Rotating before bounding: the XXZ model on a triangle

Each site has a spin ½ with Pauli matrices X, Y, Z, and a string is a product of these. Enclose the lowest eigenvalue E₀ of
  (a) H = −X₁X₂ − Y₁Y₂ − X₁X₃ − Y₁Y₃ − X₂X₃ − Y₂Y₃ − Z₁Z₂ + Z₁Z₃ − Z₂Z₃
  (b) H = −X₁X₂ − Y₁Y₂ − X₁X₃ − Y₁Y₃ − X₂X₃ − Y₂Y₃ − Z₁Z₂ − Z₁Z₃ + 3Z₂Z₃

Bounds, including intermediate ones, are rounded outwards (lower ones down, upper ones up). Percentages come from the rounded numbers as printed.

(a) A sum Σ aP of mutually anticommuting strings squares to Σ a², so it is at least −√(Σ a²). Splitting the terms into such groups,
  −X₁X₂ + Z₁Z₃ − Y₂Y₃ ≥ −√(1 + 1 + 1) = −√3
  −Z₁Z₂ − X₂X₃ − Y₁Y₃ ≥ −√(1 + 1 + 1) = −√3
  −Y₁Y₂ − X₁X₃ − Z₂Z₃ ≥ −√(1 + 1 + 1) = −√3
and E₀ ≥ −3√3 ≥ −5.1962.

A unitary U = exp(iθG/2) keeps the spectrum but changes this bound, so G and θ can be chosen to improve it. A string P that anticommutes with G becomes U†PU = cP + i·sPG, where c = cos θ and s = sin θ. G = Y₁Z₂X₃ with c = 0.6, s = −0.8 sends
  −Y₁Y₂ → −0.6Y₁Y₂ − 0.8X₂X₃, −X₁X₃ → −0.6X₁X₃ − 0.8Z₁Z₂, −Y₁Y₃ → −0.6Y₁Y₃ + 0.8Z₂Z₃, −X₂X₃ → −0.6X₂X₃ + 0.8Y₁Y₂, −Z₁Z₂ → −0.6Z₁Z₂ + 0.8X₁X₃, −Z₂Z₃ → −0.6Z₂Z₃ − 0.8Y₁Y₃
and gives H′ = −X₁X₂ + 0.2Y₁Y₂ − 1.4X₂X₃ + 0.2X₁X₃ − 1.4Z₁Z₂ − 1.4Y₁Y₃ + 0.2Z₂Z₃ − Y₂Y₃ + Z₁Z₃.

Grouping again,
  −X₁X₂ + Z₁Z₃ − Y₂Y₃ ≥ −1.733
  −1.4Z₁Z₂ − 1.4X₂X₃ − 1.4Y₁Y₃ ≥ −2.425
  0.2Y₁Y₂ + 0.2X₁X₃ + 0.2Z₂Z₃ ≥ −0.347
so E₀ ≥ −4.505.

For an upper bound, use the original H and take the state (unnormalized, with Z = 1 on ↑):
  2|↑↓↓⟩ + |↓↑↓⟩ + 2|↓↓↑⟩ on sites 1, 2 and 3, with ⟨X₁X₂⟩ = ⟨Y₁Y₂⟩ = ⟨X₂X₃⟩ = ⟨Y₂Y₃⟩ = 4/9, ⟨X₁X₃⟩ = ⟨Y₁Y₃⟩ = 8/9, ⟨Z₁Z₂⟩ = ⟨Z₂Z₃⟩ = −1/9, ⟨Z₁Z₃⟩ = −7/9
This gives ⟨H⟩ = −4/9 − 4/9 − 8/9 − 8/9 − 4/9 − 4/9 + 1/9 − 7/9 + 1/9 = −37/9 ≤ −4.1111.

Hence −4.505 ≤ E₀ ≤ −4.1111, a gap of 9.6% of the trial energy's depth below the spectrum's mean (at 0). Numerically (uncertified) E₀ ≈ −4.1231, so the lower bound has 97% of the slack.

(b) Grouping the terms,
  −X₁X₂ − Z₁Z₃ − Y₂Y₃ ≥ −√(1 + 1 + 1) = −√3
  −Z₁Z₂ − X₂X₃ − Y₁Y₃ ≥ −√(1 + 1 + 1) = −√3
  −Y₁Y₂ − X₁X₃ + 3Z₂Z₃ ≥ −√(1 + 1 + 9) = −√11
and E₀ ≥ −2√3 − √11 ≥ −6.7808.

G = Y₁Z₂X₃ with c = 0.6, s = −0.8 sends
  −Y₁Y₂ → −0.6Y₁Y₂ − 0.8X₂X₃, −X₁X₃ → −0.6X₁X₃ − 0.8Z₁Z₂, −Y₁Y₃ → −0.6Y₁Y₃ + 0.8Z₂Z₃, −X₂X₃ → −0.6X₂X₃ + 0.8Y₁Y₂, −Z₁Z₂ → −0.6Z₁Z₂ + 0.8X₁X₃, 3Z₂Z₃ → 1.8Z₂Z₃ + 2.4Y₁Y₃
and gives H′ = −X₁X₂ + 0.2Y₁Y₂ − 1.4X₂X₃ + 0.2X₁X₃ − 1.4Z₁Z₂ + 1.8Y₁Y₃ + 2.6Z₂Z₃ − Y₂Y₃ − Z₁Z₃.
G = Z₁Y₂X₃ with c = 0.6, s = −0.8 sends
  0.2Y₁Y₂ → 0.12Y₁Y₂ + 0.16X₁X₃, −1.4X₂X₃ → −0.84X₂X₃ − 1.12Z₁Z₂, 0.2X₁X₃ → 0.12X₁X₃ − 0.16Y₁Y₂, −1.4Z₁Z₂ → −0.84Z₁Z₂ + 1.12X₂X₃, −Y₂Y₃ → −0.6Y₂Y₃ + 0.8Z₁Z₃, −Z₁Z₃ → −0.6Z₁Z₃ − 0.8Y₂Y₃
and gives H″ = −X₁X₂ − 0.04Y₁Y₂ + 0.28X₁X₃ + 0.28X₂X₃ − 1.96Z₁Z₂ + 1.8Y₁Y₃ + 2.6Z₂Z₃ − 1.4Y₂Y₃ + 0.2Z₁Z₃.

Grouping again,
  −X₁X₂ + 2.6Z₂Z₃ + 1.8Y₁Y₃ ≥ −3.317
  −1.96Z₁Z₂ + 0.28X₁X₃ − 1.4Y₂Y₃ ≥ −2.425
  −0.04Y₁Y₂ + 0.28X₂X₃ + 0.2Z₁Z₃ ≥ −0.347
so E₀ ≥ −6.089.

For an upper bound, use the original H and take the state:
  5|↑↑↓⟩ + 5|↑↓↑⟩ − |↑↓↓⟩ + 2|↓↑↑⟩ − 3|↓↑↓⟩ − 3|↓↓↑⟩ on sites 1, 2 and 3, with ⟨X₁X₂⟩ = ⟨X₁X₃⟩ = ⟨Y₁Y₂⟩ = ⟨Y₁Y₃⟩ = 26/73, ⟨Z₁Z₂⟩ = ⟨Z₁Z₃⟩ = −5/73, ⟨X₂X₃⟩ = ⟨Y₂Y₃⟩ = 68/73, ⟨Z₂Z₃⟩ = −63/73
This gives ⟨H⟩ = −26/73 − 26/73 − 26/73 − 26/73 − 68/73 − 68/73 + 5/73 + 5/73 + 3·(−63/73) = −419/73 ≤ −5.7397.

Hence −6.089 ≤ E₀ ≤ −5.7397, a gap of 6.1% of the trial energy's depth below the spectrum's mean (at 0). Numerically E₀ ≈ −5.7446, so the lower bound has 99% of the slack.